Where Temple's bound loses for ¹A₁, ³B₂ and ¹B₂ in BH₂⁵⁺ (isosceles triangle with apex angle 150°, R = 1 bohr)

Two electrons move in the continuum around fixed nuclei: H(1) and H(2) are each a distance R from B, at an angle of 150°, where R = 1. In atomic units Ĥ = h₁ + h₂ + 1/r₁₂, with h = −∇²/2 − 1/r_H(1) − 5/r_B − 1/r_H(2). Energies omit the nuclear repulsion, 2·5/1 + 1/1.932 ≈ 10.518. The point group is C2v, with H(1) at (0, 0.97, −0.18), B at (0, 0, 0.07) and H(2) at (0, −0.97, −0.18). In each of the sectors ¹A₁ (totally symmetric), ³B₂ (transforming like y) and ¹B₂, the levels are E₀ ≤ E₁ ≤ …, with each multiplet counted once. How is a trial function's residual spread over kinetic energy, and what does weighting it gain?

Bounds are rounded outwards (lower ones and ρ down, upper ones up), and gaps and percentages come from the printed numbers. Gaps, w and w·m are rounded up, and shares of ‖r‖² down.

Certified lower bounds on the levels of h include −14.504 (1a₁), −5.434 (1b₂), −5.090 (2a₁), −4.653 (3a₁), −2.716 (2b₂) and −2.514 (3b₂). Their sums bound the levels of Ĥ, as the repulsion is positive. Bazley's projection, 1/r₁₂ ≥ (Q r₁₂ Q)⁻¹ with Q spanned by the pairs of 27 orbitals, restores part of it:

sector | some low configurations without repulsion | Bazley's E₀ ≥ | Bazley's E₁ ≥
¹A₁ | (1a₁)² −29.008, 1a₁ 2a₁ −19.594, 1a₁ 3a₁ −19.157 | −26.270 | −18.412
³B₂ | 1a₁ 1b₂ −19.938, 1a₁ 2b₂ −17.220, 1a₁ 3b₂ −17.018 | −18.813 | −16.604
¹B₂ | 1a₁ 1b₂ −19.938, 1a₁ 2b₂ −17.220, 1a₁ 3b₂ −17.018 | −18.703 | −16.604

For a normalized ψ of K symmetrized correlated Gaussians, λ = ⟨Ĥ⟩ is an upper bound and r = (Ĥ − λ)ψ is the residual. If λ < ρ ≤ E₁, then (Ĥ − E₀)(Ĥ − ρ) ≥ 0, which gives Temple's E₀ ≥ λ − ‖r‖²/(ρ − λ). Even with half its kinetic energy, h is certified to stay above −29. So with T the electrons' kinetic energy and any s > 0, Ĥ + c ≥ (T + s)/2 for c = 58 + s/2. Dividing the product by Ĥ + c discounts the residual's short wavelengths, and gives the weighted bound E₀ ≥ λ − μ(ρ + c)/(ρ − λ) for a certified μ ≥ 2⟨r|(T + s)⁻¹|r⟩. Both norms are rounded up far enough to cover the rounding of λ.

Both norms come from m(t) = ⟨r|exp(−tT)|r⟩, in which kinetic energies above about 1/t are damped: ‖r‖² = m(0), and μ must be at least 2∫exp(−st)m(t)dt over t > 0. That integrand is convex, so trapezoids overestimate it, and any μ ≥ Σ w·m will do. The weight w is exp(−st) times the lengths of the intervals beside t, with 2/s for the unbounded one. Each sector's first table has m for several bases, and that sum for the largest, all rounded up. Its second compares some smaller bases' gaps with their error, estimated by the height δ of their λ above the best one.

¹A₁ has ρ = −18.412, s = 20 and c = 68:

t | m, K = 8 | m, K = 32 | m, K = 128 | w | w·m
0 | 97.5 | 12.2 | 2.75 | 5.00×10⁻⁸ | 1.38×10⁻⁷
5×10⁻⁸ | not computed | not computed | 0.520 | 2.00×10⁻⁷ | 1.04×10⁻⁷
2×10⁻⁷ | not computed | not computed | 0.0950 | 9.50×10⁻⁷ | 9.03×10⁻⁸
1×10⁻⁶ | not computed | 2.79 | 0.0119 | 4.80×10⁻⁶ | 5.72×10⁻⁸
5×10⁻⁶ | not computed | 0.975 | 0.00478 | 1.90×10⁻⁵ | 9.09×10⁻⁸
2×10⁻⁵ | 43.9 | 0.365 | 0.00187 | 9.50×10⁻⁵ | 1.78×10⁻⁷
0.0001 | 15.0 | 0.0863 | 0.000646 | 0.000480 | 3.11×10⁻⁷
0.0005 | 3.19 | 0.0241 | 0.000232 | 0.00189 | 4.39×10⁻⁷
0.002 | 0.868 | 0.00718 | 6.87×10⁻⁵ | 0.00913 | 6.28×10⁻⁷
0.01 | 0.144 | 0.00131 | 9.87×10⁻⁶ | 0.0393 | 3.88×10⁻⁷
0.05 | 0.0249 | 0.000188 | 7.14×10⁻⁷ | 0.0516 | 3.69×10⁻⁸

The sum is at most 2.47×10⁻⁶. With μ = 2.47×10⁻⁶ and λ = −26.0367138 the gap is 2.47×10⁻⁶·49.588/7.6247138 ≤ 0.0000161, against Temple's 2.75/7.6247138 ≤ 0.361. So E₀ ∈ [−26.0367299, −26.0367138].

K | λ | δ | ‖r‖² | μ | Temple gap/δ | weighted gap/δ
2 | −25.509 | 0.528 | 299 | 1.10 | 80 | 15
4 | −25.917 | 0.120 | 187 | 0.261 | 208 | 14
8 | −26.022 | 0.0147 | 97.5 | 0.0344 | 872 | 15
16 | −26.0350 | 0.00171 | 43.3 | 0.00422 | 3322 | 16
32 | −26.03659 | 0.000124 | 12.2 | 0.000294 | 12904 | 15

³B₂ has ρ = −16.604, s = 20 and c = 68:

t | m, K = 8 | m, K = 32 | m, K = 128 | w | w·m
0 | 63.6 | 12.0 | 2.52 | 2.00×10⁻⁷ | 5.04×10⁻⁷
2×10⁻⁷ | not computed | not computed | 0.352 | 1.00×10⁻⁶ | 3.52×10⁻⁷
1×10⁻⁶ | not computed | not computed | 0.0788 | 4.80×10⁻⁶ | 3.79×10⁻⁷
5×10⁻⁶ | not computed | 1.79 | 0.0212 | 1.90×10⁻⁵ | 4.03×10⁻⁷
2×10⁻⁵ | not computed | 0.711 | 0.00824 | 9.50×10⁻⁵ | 7.83×10⁻⁷
0.0001 | 13.4 | 0.282 | 0.00281 | 0.000480 | 1.35×10⁻⁶
0.0005 | 3.52 | 0.0842 | 0.000933 | 0.00189 | 1.77×10⁻⁶
0.002 | 1.58 | 0.0292 | 0.000352 | 0.00913 | 3.22×10⁻⁶
0.01 | 0.460 | 0.00699 | 9.05×10⁻⁵ | 0.0393 | 3.56×10⁻⁶
0.05 | 0.0677 | 0.00111 | 1.18×10⁻⁵ | 0.0516 | 6.09×10⁻⁷

The sum is at most 1.30×10⁻⁵. With μ = 1.30×10⁻⁵ and λ = −18.796525 the gap is 1.30×10⁻⁵·51.396/2.192525 ≤ 0.000305, against Temple's 2.52/2.192525 ≤ 1.15. So E₀ ∈ [−18.796830, −18.796525].

K | λ | δ | ‖r‖² | μ | Temple gap/δ | weighted gap/δ
1 | −16.815 | 1.98 | 177 | 2.82 | 424 | 347
2 | −18.302 | 0.495 | 177 | 0.809 | 211 | 49
4 | −18.645 | 0.152 | 126 | 0.241 | 406 | 40
8 | −18.764 | 0.0325 | 63.6 | 0.0556 | 906 | 41

¹B₂ has ρ = −16.604, s = 20 and c = 68:

t | m, K = 8 | m, K = 32 | m, K = 128 | w | w·m
0 | 67.1 | 15.9 | 2.97 | 2.00×10⁻⁷ | 5.94×10⁻⁷
2×10⁻⁷ | not computed | not computed | 0.509 | 1.00×10⁻⁶ | 5.09×10⁻⁷
1×10⁻⁶ | not computed | not computed | 0.102 | 4.80×10⁻⁶ | 4.90×10⁻⁷
5×10⁻⁶ | not computed | 3.35 | 0.0328 | 1.90×10⁻⁵ | 6.24×10⁻⁷
2×10⁻⁵ | not computed | 1.02 | 0.0120 | 9.50×10⁻⁵ | 1.14×10⁻⁶
0.0001 | 14.8 | 0.347 | 0.00355 | 0.000480 | 1.71×10⁻⁶
0.0005 | 3.57 | 0.101 | 0.00124 | 0.00189 | 2.35×10⁻⁶
0.002 | 1.53 | 0.0324 | 0.000442 | 0.00913 | 4.04×10⁻⁶
0.01 | 0.488 | 0.00701 | 9.37×10⁻⁵ | 0.0393 | 3.69×10⁻⁶
0.05 | 0.0736 | 0.000964 | 1.06×10⁻⁵ | 0.0516 | 5.47×10⁻⁷

The sum is at most 1.57×10⁻⁵. With μ = 1.57×10⁻⁵ and λ = −18.664107 the gap is 1.57×10⁻⁵·51.396/2.060107 ≤ 0.000392, against Temple's 2.97/2.060107 ≤ 1.45. So E₀ ∈ [−18.664499, −18.664107].

K | λ | δ | ‖r‖² | μ | Temple gap/δ | weighted gap/δ
1 | −16.688 | 1.98 | 183 | 2.87 | 1100 | 887
2 | −18.185 | 0.479 | 180 | 0.803 | 238 | 54
4 | −18.519 | 0.145 | 125 | 0.231 | 450 | 43
8 | −18.632 | 0.0321 | 67.1 | 0.0577 | 1031 | 46

At most 2.72 m(t) of ‖r‖² can lie at kinetic energies T < 1/t, so the rest lies higher. That share is shown for the largest basis, using a lower bound on its ‖r‖². The table also gives the factors by which the error and the two norms fall as K grows, and the enclosure's width relative to the ionization energy (the ion's ground energy, from a separate trial function, less this level's upper bound: −14.502 + 26.036 = 11.534 for ¹A₁, −14.502 + 18.796 = 4.294 for ³B₂, −14.502 + 18.664 = 4.162 for ¹B₂).

sector | share of ‖r‖² | K | δ falls by | μ by | ‖r‖² by | width | seconds for the largest basis
¹A₁ | 1 − 2.72·0.0950/2.74 ≥ 90% at T > 5000000 | 8 → 32 | 119 | 117 | 8.0 | 0.00014% | 12
³B₂ | 1 − 2.72·0.0788/2.51 ≥ 91% at T > 1000000 | 2 → 8 | 15 | 15 | 2.8 | 0.0071% | 12
¹B₂ | 1 − 2.72·0.102/2.96 ≥ 90% at T > 1000000 | 2 → 8 | 15 | 14 | 2.7 | 0.0094% | 12